Ground-state positivity for a compass model in a field on a star with three arms

Each site has a spin ½ with Pauli matrices X, Y, Z, and a string is a product of these. Without a trial state, bound ⟨O⟩ from below in every ground state, for
  (a) H = 2X₁X₂ + 2Y₁Y₃ + 2Z₁Z₄ − Y₁ − 2Y₂ − 2Y₃ − 2Y₄
    O = Y₂
  (b) H = Y₁Y₂ + X₁X₃ + Z₁Z₄ − X₁ − 2X₂ − 2X₃ − 2X₄ − 2Z₁ − 2Z₂ − 2Z₃ − 2Z₄
    O = Z₂
  (c) H = 3Y₁Y₂ + 3Z₁Z₃ + 3X₁X₄ − Y₁ − 2Y₂ − 2Y₃ − 2Y₄
    O = −X₁X₄

Lower bounds are rounded down. Percentages come from the rounded numbers as printed.

(a) No operator A can lower a ground state's energy E₀, so ⟨A†[H, A]⟩ = ⟨A†(H − E₀)A⟩ ≥ 0. Write Re for the Hermitian part. Squares have nonnegative means in any state. Take
  A₁ = 4X₂ − 3iZ₂
    [H, A₁] = −12X₁Y₂ + 16iZ₂ − 12X₂
    Re(A₁†[H, A₁]) = −96 − 36X₁X₂ + 100Y₂
  A₂ = 2Y₂ + 2X₁X₂ − 3iX₁Z₂
    A₂†A₂ = 17 + 12X₁X₂ − 12Y₂
Let W = Re(A₁†[H, A₁]) + 3A₂†A₂, and compare it with O term by term:
operator | coefficient in W | in 64·O
Y₂ | 100 + 3·(−12) = 64 | 64
X₁X₂ | −36 + 3·12 = 0 | 0
1 | −96 + 3·17 = −45 | 0
So 64·O = W + 45. As ⟨W⟩ ≥ 0, ⟨O⟩ ≥ 45/64 ≥ 0.7031.

Numerically (uncertified) the mean is 0.864, of which the bound proves 81%.

(b) A commutator with H has mean 0 in any eigenstate. Take
  A₁ = 11Y₂ − 7iX₂ + 7iZ₂
    [H, A₁] = −14Y₁Z₂ − 14Y₁X₂ − 44iZ₂ − 56Y₂ + 44iX₂
    Re(A₁†[H, A₁]) = −1232 − 196Y₁Y₂ + 876X₂ + 876Z₂
  A₂ = 2 − 3X₂ − 2iY₂ − iY₁Z₂
    A₂†A₂ = 18 − 12Z₂ + 6Y₁Y₂ − 12X₂
  i[H, Y₂]/2 = 2Z₂ − 2X₂, whose mean is 0
Let W = Re(A₁†[H, A₁]) + 33A₂†A₂ + 240(i[H, Y₂]/2):
operator | in W | in 960·O
Z₂ | 876 + 33·(−12) + 240·2 = 960 | 960
Y₁Y₂ | −196 + 33·6 = 2 | 0
X₂ | 876 + 33·(−12) + 240·(−2) = 0 | 0
1 | −1232 + 33·18 = −638 | 0
So 960·O = W + 638 − 2Y₁Y₂. As ⟨W⟩ ≥ 0 and no string's mean exceeds 1 in size, ⟨O⟩ ≥ (638 − 2)/960 = 0.6625.

Numerically the mean is 0.689, of which the bound proves 96%.

(c) Take
  A₁ = 5Y₄ − 2iX₁Z₄
    [H, A₁] = −12Z₁Y₂Z₄ + 12Y₁Z₃Z₄ + 30iX₁Z₄ − 12Y₄ + 4Z₁Z₄ − 8X₁X₄
    Re(A₁†[H, A₁]) = −120 − 24Y₁Y₂ − 24Z₁Z₃ − 174X₁X₄ + 8Y₁ + 16Y₄
  A₂ = 8 + 6Y₁Y₂ + 6Z₁Z₃ − 2Y₁ + 3iX₁Z₄
    A₂†A₂ = 149 + 96Y₁Y₂ + 96Z₁Z₃ − 32Y₁ − 24Y₂ + 36Z₁Y₂Z₄ − 36Y₁Z₃Z₄ − 12Z₁Z₄
  i[H, X₁Z₄]/2 = 3Z₁Y₂Z₄ − 3Y₁Z₃Z₄ + 3Y₄ − Z₁Z₄ + 2X₁X₄, whose mean is 0
Let W = 4Re(A₁†[H, A₁]) + A₂†A₂ − 12(i[H, X₁Z₄]/2):
operator | in W | in 720·O
X₁X₄ | 4·(−174) − 12·2 = −720 | −720
Y₁Y₂ | 4·(−24) + 96 = 0 | 0
Z₁Z₃ | 4·(−24) + 96 = 0 | 0
Y₁ | 4·8 − 32 = 0 | 0
Y₄ | 4·16 − 12·3 = 28 | 0
Y₂ | −24 | 0
Z₁Y₂Z₄ | 36 − 12·3 = 0 | 0
Y₁Z₃Z₄ | −36 − 12·(−3) = 0 | 0
Z₁Z₄ | −12 − 12·(−1) = 0 | 0
1 | 4·(−120) + 149 = −331 | 0
So 720·O = W + 331 − 28Y₄ + 24Y₂. Thus ⟨O⟩ ≥ (331 − 28 − 24)/720 = 0.3875.

Numerically the mean is 0.514, of which the bound proves 75%.